Density-matrix conditions for a C₁₂H₁₂ dication with one square in the Hubbard model

The neutral parent is C₁₂H₁₂, with the SMILES [CH2]C(=C)C(C([CH2])=C)=C1C=CC1=C. Its 12 carbons, numbered in that order, have one π orbital each, and the 12 bonds are 1–2–3, 4–5–6, 8–9–10–11–12, 2–4, 4–8, 5–7 and 8–11. The Hamiltonian is H = −t Σ hᵢⱼ + U Σ nᵢ↑nᵢ↓, where hᵢⱼ = Σσ (c†ᵢσ cⱼσ + h.c.) hops along a bond. Here t = 1 and U = 3, so energies are in units of t.

We bound E₀, the lowest energy of this finite lattice model with 10 π electrons and any spin, by minimizing ⟨H⟩ under conditions that every two-electron density matrix obeys. The dual solutions are verified in interval arithmetic.

Bounds are rounded outwards (lower ones down, upper ones up). Gaps, gains and their percentages come from the printed numbers.

The Hückel levels are ±2.396, ±1.889, ±1.414, ±0.698, ±0.448 and 0 (twice), so 10 free electrons close a shell below a gap of 0.448. The best determinant found, with Sᶻ = 1, gives E₀ ≤ −8.035 and a Lanczos vector of spin 0 over 627,264 determinants gives E₀ ≤ −9.016, a correlation energy of 0.981.

Averaged over spin rotations and the eight permutations of the atoms that preserve H, the one- and two-electron density matrices have 1696 distinct entries, which fix ⟨H⟩ and are tied by ⟨Σnᵢ⟩ = 10 and ⟨c†c(Σnᵢ − 10)⟩ = 0. Condition D asks for ⟨A†A⟩ ≥ 0 for every combination A of products cc, which gives blocks of 78 singlet and 66 triplet pairs. Alone, it lets all 45 electron pairs take the ground state of two electrons with the one-body terms divided by 9. That energy is at least −0.4857 for a singlet and −0.4763 for a triplet, so E₀ ≥ 45×(−0.4857) = −21.8565. This puts 8.08 electrons in one orbital.

Q does the same for c†c†, and G for c†c less a constant, with 144 charge and 144 spin operators. T1 and T2 ask for ⟨A†A + AA†⟩ ≥ 0 with A made of ccc or of c†cc, in which three-electron terms cancel. Here their terms lie on at most two atoms or on one of the 17 connected triples. Symmetry splits the blocks further.

conditions | largest block | seconds | E₀ ≥ | gap/correlation energy
DQ | 41 | 4.0 | −11.308 | 234%
DG | 70 | 10 | −9.726 | 72%
DQG | 70 | 12 | −9.579 | 57%
DQG + T1 | 84 | 15 | −9.447 | 44%
DQG + T2 terms within a bond | 70 | 11 | −9.579 | 57%
DQG + T2 terms on any two atoms | 194 | 18 | −9.486 | 48%
DQG + T1 + T2 | 260 | 32 | −9.296 | 29%

The optima found violate the missing conditions by these lowest eigenvalues, for A with a unit vector of coefficients over distinct products of spin orbitals.

optimum | Q (singlet, triplet) | G (charge, spin) | T1 (spin ½, 3/2) | T2 (spin ½, 3/2)
D | −3.8, −3.8 | −14, −32 | −3.1, −2.4 | −18, −18
DQ | imposed | −0.33, −0.43 | −0.073, −0.037 | −0.42, −0.41
DG | −0.14, −0.0047 | imposed | −0.063, −0.012 | −0.071, −0.023
DQG | imposed | imposed | −0.033, −0.0063 | −0.034, −0.022
DQG + T1 | imposed | imposed | imposed | −0.023, −0.018

A most violated T2 operator at the DQG optimum has 3%, 71% and 26% of its weight on one, two and three atoms. Of the 0.283 that T1 and T2 gain together, T1 alone brings 47% and T2 within bonds 0%. Taking one block out of DQG lowers its unrounded bound by 0.562 for D's singlets, 0.358 for G's spin block, 0.146 for Q's singlets, 0.056 for G's charge block and 0.017 for D's triplets, and by under 0.001 for Q's triplets. Some of the uncertified optimal moments compare with the symmetry-averaged trial state's as follows.

moment | DQ | DQG | all five | trial state
⟨n₁⟩ | 0.775 | 0.799 | 0.793 | 0.680
⟨n₂⟩ | 0.851 | 0.858 | 0.847 | 0.795
⟨n₄⟩ | 0.879 | 0.848 | 0.846 | 0.946
⟨n₈⟩ | 0.853 | 0.836 | 0.823 | 0.865
⟨n₉⟩ | 0.848 | 0.830 | 0.844 | 0.969
⟨n₁↑n₁↓⟩ | 0.004 | 0.024 | 0.030 | 0.020
⟨n₂↑n₂↓⟩ | 0.032 | 0.094 | 0.107 | 0.101
⟨n₄↑n₄↓⟩ | 0.032 | 0.076 | 0.091 | 0.141
⟨n₈↑n₈↓⟩ | 0.028 | 0.066 | 0.081 | 0.106
⟨n₉↑n₉↓⟩ | 0.022 | 0.050 | 0.069 | 0.116
⟨h₁₂⟩ | 1.157 | 1.079 | 1.073 | 1.096
⟨h₂₄⟩ | 0.730 | 0.812 | 0.853 | 0.791
⟨h₄₈⟩ | 1.173 | 1.035 | 1.070 | 1.234
⟨h₈₉⟩ | 0.926 | 0.885 | 0.901 | 0.766
⟨h₈,₁₁⟩ | 0.508 | 0.626 | 0.643 | 0.620
⟨S₁·S₂⟩ | −0.536 | −0.247 | −0.218 | −0.166
⟨S₂·S₄⟩ | −0.212 | −0.113 | −0.118 | −0.093
⟨S₄·S₈⟩ | −0.533 | −0.200 | −0.200 | −0.281
⟨S₈·S₉⟩ | −0.367 | −0.169 | −0.163 | −0.121
natural occupation 4 | 1.824 | 1.536 | 1.582 | 1.753
natural occupation 5 | 1.226 | 1.083 | 1.083 | 1.650
natural occupation 6 | 0.396 | 0.560 | 0.566 | 0.251
natural occupation 7 | 0.396 | 0.560 | 0.566 | 0.216

As U varies, the first three rungs give these lower bounds.

U | best determinant | trial spin | E₀ ≤ | DQ | DG | DQG | last gap/correlation energy
−4 | −25.398 | 0 | −26.379 | −181.082 | −26.867 | −26.770 | 40%
1 | −11.463 | 0 | −11.690 | −12.295 | −11.747 | −11.727 | 16%
2 | −9.404 | 0 | −10.159 | −11.643 | −10.484 | −10.398 | 32%
4 | −6.985 | 0 | −8.168 | −11.101 | −9.227 | −9.031 | 73%
8 | −4.998 | 1 | −6.435 | −10.715 | −8.309 | −7.968 | 107%
16 | −4.398 | 1 | −5.344 | −10.472 | −7.817 | −7.330 | 210%